⁵⁶Ni in the f7/2–p3/2 shell model with a Gaussian force

⁵⁶Ni is modelled as eight protons and eight neutrons outside an inert ⁴⁰Ca core, in the finite basis of the orbits 0f7/2 and 1p3/2 at ε = 0 and 2.1 MeV. They interact only through the force v exp(−r₁₂²/b²), for oscillator orbitals of length b, with v = −36, −24, −6 and 15 MeV in triplet-even, singlet-even, triplet-odd and singlet-odd states. Bound the ground-state energy E, the lowest of 19,955 levels.

Bounds are rounded outwards (lower ones down, upper ones up). Gaps come from the printed numbers, and each set of other percentages is rounded to sum to 100%, counting any unlisted rest.

Diagonal elements of the interaction V, in MeV:
f7/2–f7/2, J = 0…7: −1.77, −0.82, −0.86, −0.80, −0.46, −0.90, −0.36, −2.33
f7/2–p3/2, J = 2…5: −0.58, −1.04, −0.44, −2.30 (T = 0) and −1.09, −0.33, −0.47, −0.22 (T = 1)
p3/2–p3/2, J = 0…3: −1.55, −1.09, −0.61, −2.10
Between J = 0 pairs in f7/2, p3/2, V ≈ [−1.77, −0.55; −0.55, −1.55].

Average over all determinants of protons (f7/2)⁸, neutrons (f7/2)⁸. Pair counts times means of the unrounded V, isospin 0 then 1, are 36·(−1.4668) + 84·(−0.5306) for f7/2–f7/2. With Σε = 0, this centroid gives E ≤ −97.37.

H is the sum over 120 pairs of V + (ε₁ + ε₂)/15, whose lowest eigenvalues, with their (J, T), are at least −2.497 (5, 0), −2.329 (7, 0), −2.208 (3, 0) and −2.118 (0, 1). So E ≥ 120·(−2.497) ≥ −299.64. By Yang's bound one pair state holds at most 16·10/(2·24) = 10/3 pairs, so filling the multiplets gives E ≥ (110/3)·(−2.497) + 50·(−2.329) + (70/3)·(−2.208) + 10·(−2.118) ≥ −280.71.

Minimizing ⟨H⟩ over two-body density matrices that obey necessary conditions gives a lower bound. Coupled to good angular momentum, the matrix has 30 entries. D, Q and G require ⟨O†O⟩ ≥ 0 for O = aa, a†a† and a†a, and T1 and T2 require ⟨O†O + OO†⟩ ≥ 0 for a†a†a† and a†a†a, in blocks labelled by the rank and isospin of O. Where a row's optimum clearly violates a block not yet imposed, one is named.
conditions | blocks, largest size | E ≥ | gap | violated eigenvalue | time
D | 12, 3 | −299.63 | 7728% | G(0, 1): −9.5 | 20 ms
DQ | 24, 3 | −133.44 | 1360% | G(0, 1): −2.0 | 30 ms
DG | 28, 4 | −102.24 | 165% | Q(4, 0): −0.28 | 40 ms
DQG | 40, 4 | −99.50 | 60% | T2(1/2, 1/2): −0.11 | 40 ms
+T1 | 58, 12 | −99.50 | 60% | T2(1/2, 1/2): −0.11 | 90 ms
+T2 | 79, 34 | −98.15 | 8.0% | – | 0.3 s
From above, Hartree–Fock (0.1 s) gives −97.37 and diagonalization (19,955 states, 2 s) gives −97.94. So −98.15 ≤ E ≤ −97.94 MeV, with the lower bound from the +T2 row, whose own certificate isn't printed. Gaps to that upper bound are shares of 2.61 MeV, the depth of V's lowest eigenvalue.

In the trial state, the DQG certificate's squares make up its gap of 1.56 MeV (G 85%, Q 15%). Of its 16 G blocks, these matter most. Listed, from unrounded values, are the lowest eigenvalue at the DQ optimum, the MeV lost if the block is dropped, its squares' value in the trial state, and the main transitions in its leading square.
block | eigenvalue | loss | value | transitions
(0, 1) | −2.04 | 10 | <0.001 | 71% f7/2→f7/2, 29% p3/2→p3/2
(1, 1) | −1.09 | 2.2 | 0.07 | 60% f7/2→f7/2, 40% p3/2→p3/2
(3, 1) | −0.71 | 1.1 | 0.39 | 38% f7/2→f7/2, 33% p3/2→p3/2, 26% p3/2→f7/2
(2, 0) | −0.64 | 1.0 | 0.35 | 72% p3/2→f7/2, 21% f7/2→p3/2, 6% f7/2→f7/2
(1, 0) | −1.12 | 0.99 | 0.01 | 85% f7/2→f7/2, 15% p3/2→p3/2
(2, 1) | −1.55 | 0.48 | 0.12 | 59% p3/2→f7/2, 24% f7/2→f7/2, 16% p3/2→p3/2
(3, 0) | −0.25 | 0.47 | 0.23 | 43% p3/2→f7/2, 33% f7/2→f7/2, 18% p3/2→p3/2
(5, 0) | 0.28 | 0.22 | 0.16 | 62% f7/2→f7/2, 32% p3/2→f7/2, 6% f7/2→p3/2

The orbits' occupations (uncertified), and the number of pairs in the fullest J = 0 isotriplet, with I the total spin:
optimum | f7/2 | p3/2 | pairs | ⟨I²⟩
DQ | 11.46 | 4.54 | 1.30 | 333.1
DQG | 13.23 | 2.77 | 3.86 | 0.0
+T1 | 13.23 | 2.77 | 3.86 | 0.0
+T2 | 15.39 | 0.61 | 3.07 | 1.1
Hartree–Fock | 16.00 | 0 | 3.00 | 0
diagonalization | 15.70 | 0.30 | 3.01 | 0

Neighbouring nuclei, with the same H, have these two lower bounds and upper bound:
nucleus | DQG | +T2, proton number fixed exactly | E ≤
⁵⁴Ni | −80.33 | −76.20 | −75.77
⁵⁵Ni | −89.77 | −86.91 | −85.91
⁵⁶Ni | −99.50 | −98.04 | −97.94
⁵⁷Ni | −108.96 | −106.84 | −106.25
⁵⁸Ni | −118.15 | −116.32 | −116.20
For ⁵⁶Ni itself, fixing the proton number sharpens the result to E ≥ −98.04 MeV. Removing a neutron from ⁵⁶Ni changes E by 11.03 to 12.13 MeV. E(⁵⁵Ni) + E(⁵⁷Ni) − 2E(⁵⁶Ni) is between 2.13 and 3.92, so ⁵⁶Ni lies below its neighbours' mean.